A vacancy with 15 nuclei, in a field

An electron spin 1/2 has H = 800 Sᶻ + Σ A S·I (model values, MHz) with 3 × ¹¹B (I = 3/2, A = 60), 3 × ¹¹B (I = 3/2, A = 20), 6 × ¹⁴N (I = 1, A = 8) and 3 × ¹¹B (I = 3/2, A = −2). Bound the lowest energy E at M = Sᶻ + Σ Iᶻ = −8, 0 and 6.

Bounds are rounded outwards (lower ones down, upper ones up), and the pieces' minima and the coefficients in Hψ/ψ are rounded down. Gains and percentages come from the printed bounds.

A star of bonds has no sign problem, so by Perron–Frobenius each group's total spin K is maximal in the lowest state, K = (9/2, 9/2, 6, 9/2). Give each a piece A S·K + βSᶻ − μm, with m = Sᶻ + Kᶻ. These sum to H − μM if Σβ = 800 + 3μ, and then E ≥ μM + the sum of their minima. Their lower Breit–Rabi levels are −A/4 − μm − ½√(A²(K+½)² + 2Aβm + β²), or AK/2 ± β/2 − μm in the stretched states m = ±(K+½). With μ = 0, β = (542, 182, 76, 0) gives E ≥ −416.225 − 139.392 − 63.580 − 4.500 = −623.697 at every M.

Barta's bound is E ≥ min Hψ/ψ for any ψ > 0, with the off-diagonal elements made negative. View a group as 2K qubits with n up, and take ψ = Π zⁿ. To the diagonal energy, flip-flops add −Σ|A|z(2K − n)/2 with the electron up, and −Σ|A|n/(2z) with it down.

M = −8. The basis state Sᶻ = −1/2, Kᶻ = (9/2, −3/2, −6, −9/2) gives E ≤ −(800 + 60×9/2 − 20×3/2 − 8×6 + 2×9/2)/2 = −500.5. With μ = −11 the minima are:
  A = 60, β = 371.2, at m = 4: −15 + 44 − ½√(300² + 178176 + 371.2²) ≥ −289.578
  A = 20, β = 350.6, at m = −2: −5 − 22 − ½√(100² − 28048 + 350.6²) ≥ −188.921
  A = 8, β = 64.4, at m = −11/2: −2 − 60.5 − ½√(52² − 5667.2 + 64.4²) ≥ −79.706
  A = −2, β = −19.2, at m = −5 (stretched): −4.5 + 9.6 − 55 ≥ −49.900
So E ≥ −289.578 − 188.921 − 79.706 − 49.900 + 88 = −520.105. With z = (2.5, 1.4, 0.31, 1), Hψ/ψ is at least:
  electron up, Σn = 11: −624.38 + 105n₁ + 24n₂ + 5.24n₃, least at (0, 0, 2, 9): −613.9
  electron down, Σn = 12: −200.5 − 42n₁ − 17.143n₂ − 16.904n₃, least at (9, 3, 0, 0): −629.929
So E ≥ −629.929 by Barta. Diagonalizing 777 states certifies [−512.64, −512.63], with ⟨Kᶻ⟩ ≈ (4.36, −1.40, −5.97, −4.50).

M = 0. The basis state Sᶻ = −1/2, Kᶻ = (9/2, 9/2, −4, −9/2) gives E ≤ −(800 + 60×9/2 + 20×9/2 − 8×4 + 2×9/2)/2 = −568.5. With μ = −5 the minima are:
  A = 60, β = 462, at m = 4: −15 + 20 − ½√(300² + 221760 + 462²) ≥ −357.355
  A = 20, β = 154, at m = 4: −5 + 20 − ½√(100² + 24640 + 154²) ≥ −105.785
  A = 8, β = 181, at m = −9/2: −2 − 22.5 − ½√(52² − 13032 + 181²) ≥ −99.389
  A = −2, β = −12, at m = −5 (stretched): −4.5 + 6 − 25 ≥ −23.500
So E ≥ −357.355 − 105.785 − 99.389 − 23.500 = −586.029. With z = (2.56, 2.56, 2.56, 1), Hψ/ψ is at least:
  electron up, Σn = 19: −852.98 + 106.8n₁ + 35.6n₂ + 14.24n₃, least at (0, 0, 10, 9): −710.58
  electron down, Σn = 20: −200.5 − 41.719n₁ − 13.907n₂ − 5.563n₃, least at (9, 9, 2, 0): −712.26
So E ≥ −712.26 by Barta. Diagonalizing 1592 states certifies [−577.153, −577.152], with ⟨Kᶻ⟩ ≈ (4.48, 4.47, −3.96, −4.50).

M = 6. The basis state Sᶻ = −1/2, Kᶻ = (9/2, 9/2, 2, −9/2) gives E ≤ −(800 + 60×9/2 + 20×9/2 + 8×2 + 2×9/2)/2 = −592.5. With μ = −3.6 the minima are:
  A = 60, β = 460.5, at m = 4: −15 + 14.4 − ½√(300² + 221040 + 460.5²) ≥ −362.229
  A = 20, β = 152.9, at m = 4: −5 + 14.4 − ½√(100² + 24464 + 152.9²) ≥ −110.853
  A = 8, β = 186.4, at m = 3/2: −2 + 5.4 − ½√(52² + 4473.6 + 186.4²) ≥ −98.975
  A = −2, β = −10.6, at m = −5 (stretched): −4.5 + 5.3 − 18 ≥ −17.200
So E ≥ −362.229 − 110.853 − 98.975 − 17.200 − 21.6 = −610.857. With z = (2.9, 4.1, 12, 1), Hψ/ψ is at least:
  electron up, Σn = 25: −1536.5 + 117n₁ + 51n₂ + 52n₃, least at (0, 9, 7, 9): −713.5
  electron down, Σn = 26: −200.5 − 40.345n₁ − 12.44n₂ − 4.334n₃, least at (9, 9, 8, 0): −710.237
So E ≥ −713.5 by Barta. Diagonalizing 1070 states certifies [−601.0632, −601.0631], with ⟨Kᶻ⟩ ≈ (4.48, 4.47, 2.04, −4.50).

Each bound's distance from the upper end of E's enclosure, relative to that end's gain below the basis state. The last two bounds optimize a log ψ that is quadratic in the n's:
M | gain | pieces | Barta | quadratic, lower | quadratic, upper
−8 | 12.13 | 62% | 967% | −519.04 (53%) | −512.53 (0.82%)
0 | 8.652 | 103% | 1562% | −583.23 (70%) | −577.141 (0.13%)
6 | 8.5631 | 114% | 1313% | −606.59 (65%) | −601.0565 (0.077%)